A donor with three different masses

The masses along x, y and z are 1, 5/3 and 10. In effective atomic units H = ½p_x² + 0.3p_y² + 0.05p_z² − 1/r. Enclose E, the second level with odd parity under x → −x, odd parity under y → −y and even parity under z → −z, in the 3D continuum.

Bounds are rounded outwards (lower ones down, upper ones up). Gaps and percentages come from the printed numbers.

Lowering every inverse mass to 0.1 leaves a Coulomb level with n = 4, so E ≥ −1/(2·0.1·4²) ≥ −0.31250.

To prove E ≥ ε, show that H − ε has at most one negative eigenvalue. For a share t of the kinetic energy, write H − ε = [t(p² + λ²)/2 − 1/r] + W. The bracket is diagonal in the Sturmians, which are Coulomb functions with the common exponent λ and ⟨1/r⟩ = 1. Its entries are tλn − 1, with n = radial nodes + ℓ + 1, so only the first few are negative. W is a sum of squares ‖Xψ‖². Projecting each Xψ on a few Sturmians can only lower it, and leaves a finite matrix (Bazley–Fox).

Take t = 0.1, λ = 1.7 and ε = −0.14451, so that W = 0.45p_x² + 0.25p_y² + 0.00001. Drop the last term, which is positive. Let c₁ to c₅ be ψ's coefficients on (nℓ, abs(m)) = (3d, 2), (4d, 2), (5d, 2), (5g, 4), (5g, 2). The bracket is nonnegative on all others, and on these it gives
  −0.49c₁² − 0.32c₂² − 0.15c₃² − 0.15c₄² − 0.15c₅².
Projected on n ≤ 4, the term in p_x² adds
  0.9180(c₁ + (√6/12)c₂ − (√21/42)c₃ − (5/8)c₄ + (5√7/56)c₅)²
  + 0.5738(c₂ + (√14/7)c₃ + (√6/12)c₄ − (√42/84)c₅)²
  + 0.3825(c₃)²
  + 0.3825(c₄)²
  + 0.3825(c₅)².
The term in p_y² adds
  0.5100(c₁ + (√6/12)c₂ − (√21/42)c₃ + (5/8)c₄ + (5√7/56)c₅)²
  + 0.3188(c₂ + (√14/7)c₃ − (√6/12)c₄ − (√42/84)c₅)²
  + 0.2125(c₃)²
  + 0.2125(c₄)²
  + 0.2125(c₅)².
The sum has the diagonal 0.938, 0.632, 0.717, 1.04, 0.530. Eliminating c₅ down to c₁ gives the pivots 0.530, 1.03, 0.705, 0.351, 0.307. With no negative pivots, E ≥ −0.14451.

Now every square is projected on n ≤ N + 1 and ℓ ≤ max ℓ + 1. The upper bound is Rayleigh–Ritz's on n ≤ N, with its own λ, and both are checked in interval arithmetic.
N | max ℓ | functions | λ | t | lower | upper | gap/binding | seconds, given λ
4 | 3 | 2 | 1.5 | 0.096 | −0.109 | −0.044 | 1.2 | 0.04
5 | 4 | 5 | 1.3 | 0.097 | −0.082 | −0.0471 | 0.63 | 0.05
7 | 6 | 14 | 1.3 | 0.079 | −0.068 | −0.0526 | 0.28 | 0.05
9 | 8 | 30 | 1 | 0.099 | −0.0580 | −0.0546 | 0.061 | 0.06
12 | 11 | 70 | 0.8 | 0.099 | −0.05604 | −0.05550 | 0.0097 | 0.08
16 | 12 | 154 | 1 | 0.099 | −0.055816 | −0.055699 | 0.0021 | 0.1
22 | 14 | 336 | 1 | 0.099 | −0.055773 | −0.055747 | 4.7e-4 | 0.3
30 | 17 | 672 | 1 | 0.099 | −0.0557635 | −0.0557582 | 9.5e-5 | 2
The binding energy obeys 0.0557582 ≤ −E ≤ 0.0557635, and relative gaps use its lower end. The earlier lower bounds fall short of the best upper one by 460% (heaviest mass) and 159% (the worked projection).

At N = 16 and ε = −0.055816, W = 0.4505p_x² + 0.2505p_y² + 0.0005p_z² + 0.006316. Without the term in p_x², the bound is −0.135; without p_y², the bound is −0.102; without p_z², the bound is −0.05593.

Keeping only the lowest angular momenta, at N = 16 and the same λ, with t searched afresh:
max ℓ | its weight in ψ at N = 30 (uncertified) | lower | upper
2 | 0.5702 | none found | −0.0446
4 | 0.2478 | none found | −0.0500
6 | 0.1286 | −0.0628 | −0.0532
8 | 0.0405 | −0.0571 | −0.05492
10 | 0.0101 | −0.05603 | −0.05552

The best Ritz function's moments (uncertified) are ⟨1/r⟩ ≈ 0.112, ⟨x²⟩ ≈ 62.2, ⟨y²⟩ ≈ 46.9, ⟨z²⟩ ≈ 21.5, ⟨p_x²⟩ ≈ 0.0493, ⟨p_y²⟩ ≈ 0.0677 and ⟨p_z²⟩ ≈ 0.216.

Other levels, bounded the same way:
sector | level | lower | upper | level − E ≥ | ≤
even in x, even in y, even in z | 1 | −1.12129 | −1.12107 | −1.06554 | −1.06530
even in x, even in y, odd in z | 1 | −0.456669 | −0.456637 | −0.400911 | −0.400873
even in x, odd in y, even in z | 1 | −0.243250 | −0.243234 | −0.187492 | −0.187470
odd in x, odd in y, even in z | 1 | −0.087210 | −0.087203 | −0.031452 | −0.031439

Varying the mass along z:
mass along z | binding at least | at most
3 | 0.045170 | 0.045171
7 | 0.052054 | 0.052058
10 | 0.055758 | 0.055764
14 | 0.05940 | 0.05953